Overlapping pair projectors on a tree of six sites

Each site has d states, and Pᵢⱼ projects two sites on the pair state (i,j) = Σₖ|kk⟩/√d. Enclose the lowest eigenvalue E₀ of
  (a) H = −2P₁₂ − 4P₂₃ − P₃₄ − 2P₄₅ − 2P₄₆, with d = 4
  (b) H = −P₁₂ − 2P₂₃ − 2P₃₄ − P₄₅ − P₄₆, with d = 5
  (c) H = −3P₁₂ − 2P₂₃ − 2P₃₄ − P₄₅ − P₄₆, with d = 3
  (d) H = −P₁₂ − P₂₃ − 4P₃₄ − 4P₄₅ − 4P₄₆, with d = 3

Bounds, including intermediate ones, are rounded outwards (lower ones down, upper ones up). Percentages come from the rounded numbers as printed.

(a) Giving each term its own lowest eigenvalue, E₀ ≥ −11. Two projectors that share a site obey PP′P = P/d², so their ranges overlap by 1/d. Divide each bond's coupling into weights w for its two ends. Around one site, Σ wP is then at most the top eigenvalue of the Gram matrix with diagonal w and other entries √(ww′)/d. That matrix is diagonal plus rank one, so a number λ, no less than any w, is at least that eigenvalue if Σ w/(dλ − (d − 1)w) ≤ 1. Split −H into the left sides of
  2P₁₂ + 4P₂₃ ≤ 4.23, as 2/10.92 + 4/4.92 ≤ 0.9962
  P₃₄ + 2P₄₅ + 2P₄₆ ≤ 2.66, as 1/7.64 + 2/4.64 + 2/4.64 ≤ 0.9930
So E₀ ≥ −6.89.

For an upper bound, take a + b with a = (1,5)(2,3)(4,6), b = (1,6)(2,3)(4,5). Two such products, drawn together, form loops, and overlap by d^(loops − pairs). Pᵢⱼ multiplies that by 1 if i and j are an odd number of steps apart on a loop, by 1/d if an even number, and by 1/d² if on different loops. So
  ⟨a|H|a⟩ = −(6 + 5/16) = −101/16
  ⟨a|b⟩ = 1/4, ⟨a|H|b⟩ = −(1/4)(8 + 3/16) = −131/64
  ⟨b|H|b⟩ = −(6 + 5/16) = −101/16
and ⟨H⟩ = [−101/16 + 2·(−131/64) − 101/16]/[1 + 2·(1/4) + 1] = −107/16 = −6.6875.

Hence −6.89 ≤ E₀ ≤ −6.6875, a gap of 3.4% of the trial energy's depth below the spectrum's mean (at −11/16). Numerically (uncertified) E₀ ≈ −6.8055, so the upper bound has 58% of the slack.

(b) Term by term, E₀ ≥ −7. Split −H into the left sides of
  P₁₂ + P₂₃ ≤ 1.2, as 1/2 + 1/2 = 1
  P₂₃ + P₃₄ ≤ 1.2, as 1/2 + 1/2 = 1
  P₃₄ + P₄₅ + P₄₆ ≤ 1.4, as 1/3 + 1/3 + 1/3 = 1
So E₀ ≥ −19/5 = −3.8.

For an upper bound, take 3a + b + c with a = (1,2)(3,4)(5,6), b = (1,4)(2,3)(5,6), c = (1,5)(2,3)(4,6). So
  ⟨a|H|a⟩ = −(3 + 4/25) = −79/25
  ⟨a|b⟩ = 1/5, ⟨a|H|b⟩ = −(1/5)(5 + 2/25) = −127/125
  ⟨a|c⟩ = 1/25, ⟨a|H|c⟩ = −(1/25)(6 + 1/5) = −31/125
  ⟨b|H|b⟩ = −(2 + 5/25) = −11/5
  ⟨b|c⟩ = 1/5, ⟨b|H|c⟩ = −(1/5)(3 + 1/5 + 3/25) = −83/125
  ⟨c|H|c⟩ = −(3 + 4/25) = −79/25
and ⟨H⟩ = [9·(−79/25) + 6·(−127/125) + 6·(−31/125) − 11/5 + 2·(−83/125) − 79/25]/[9 + 6·(1/5) + 6·(1/25) + 1 + 2·(1/5) + 1] = −5339/1605 ≤ −3.3264.

Hence −3.8 ≤ E₀ ≤ −3.3264, a gap of 16% of the trial energy's depth below the spectrum's mean (at −7/25).

(c) Term by term, E₀ ≥ −9. Split −H into the left sides of
  3P₁₂ + 2P₂₃ ≤ 3.46, as 3/4.38 + 2/6.38 ≤ 0.9985
  2P₃₄ + P₄₅ + P₄₆ ≤ 2.42, as 2/3.26 + 1/5.26 + 1/5.26 ≤ 0.9938
So E₀ ≥ −5.88.

For an upper bound, take 5a + 2b + c with a = (1,2)(3,4)(5,6), b = (1,2)(3,5)(4,6), c = (1,4)(2,3)(5,6). So
  ⟨a|H|a⟩ = −(5 + 4/9) = −49/9
  ⟨a|b⟩ = 1/3, ⟨a|H|b⟩ = −(1/3)(6 + 1/3 + 2/9) = −59/27
  ⟨a|c⟩ = 1/3, ⟨a|H|c⟩ = −(1/3)(7 + 2/9) = −65/27
  ⟨b|H|b⟩ = −(4 + 5/9) = −41/9
  ⟨b|c⟩ = 1/9, ⟨b|H|c⟩ = −(1/9)(8 + 1/3) = −25/27
  ⟨c|H|c⟩ = −(2 + 7/9) = −25/9
and ⟨H⟩ = [25·(−49/9) + 20·(−59/27) + 10·(−65/27) + 4·(−41/9) + 4·(−25/27) − 25/9]/[25 + 20·(1/3) + 10·(1/3) + 4 + 4·(1/9) + 1] = −1543/273 ≤ −5.6520.

Hence −5.88 ≤ E₀ ≤ −5.6520, a gap of 4.9% of the trial energy's depth below the spectrum's mean (at −1). Numerically E₀ ≈ −5.7638, so the lower bound has 51% of the slack.

(d) Term by term, E₀ ≥ −14. Split −H into the left sides of
  P₁₂ + P₂₃ ≤ 4/3, as 1/2 + 1/2 = 1
  4P₃₄ + 4P₄₅ + 4P₄₆ ≤ 20/3, as 4/12 + 4/12 + 4/12 = 1
So E₀ ≥ −8.

For an upper bound, take a + b + c with a = (1,2)(3,4)(5,6), b = (1,2)(3,5)(4,6), c = (1,2)(3,6)(4,5). So
  ⟨a|H|a⟩ = −(5 + 9/9) = −6
  ⟨a|b⟩ = 1/3, ⟨a|H|b⟩ = −(1/3)(9 + 4/3 + 1/9) = −94/27
  ⟨a|c⟩ = 1/3, ⟨a|H|c⟩ = −(1/3)(9 + 4/3 + 1/9) = −94/27
  ⟨b|H|b⟩ = −(5 + 9/9) = −6
  ⟨b|c⟩ = 1/3, ⟨b|H|c⟩ = −(1/3)(9 + 4/3 + 1/9) = −94/27
  ⟨c|H|c⟩ = −(5 + 9/9) = −6
and ⟨H⟩ = [−6 + 2·(−94/27) + 2·(−94/27) − 6 + 2·(−94/27) − 6]/[1 + 2·(1/3) + 2·(1/3) + 1 + 2·(1/3) + 1] = −70/9 ≤ −7.7777.

Hence −8 ≤ E₀ ≤ −7.7777, a gap of 3.6% of the trial energy's depth below the spectrum's mean (at −14/9). Numerically E₀ ≈ −7.8803, so the lower bound has 54% of the slack.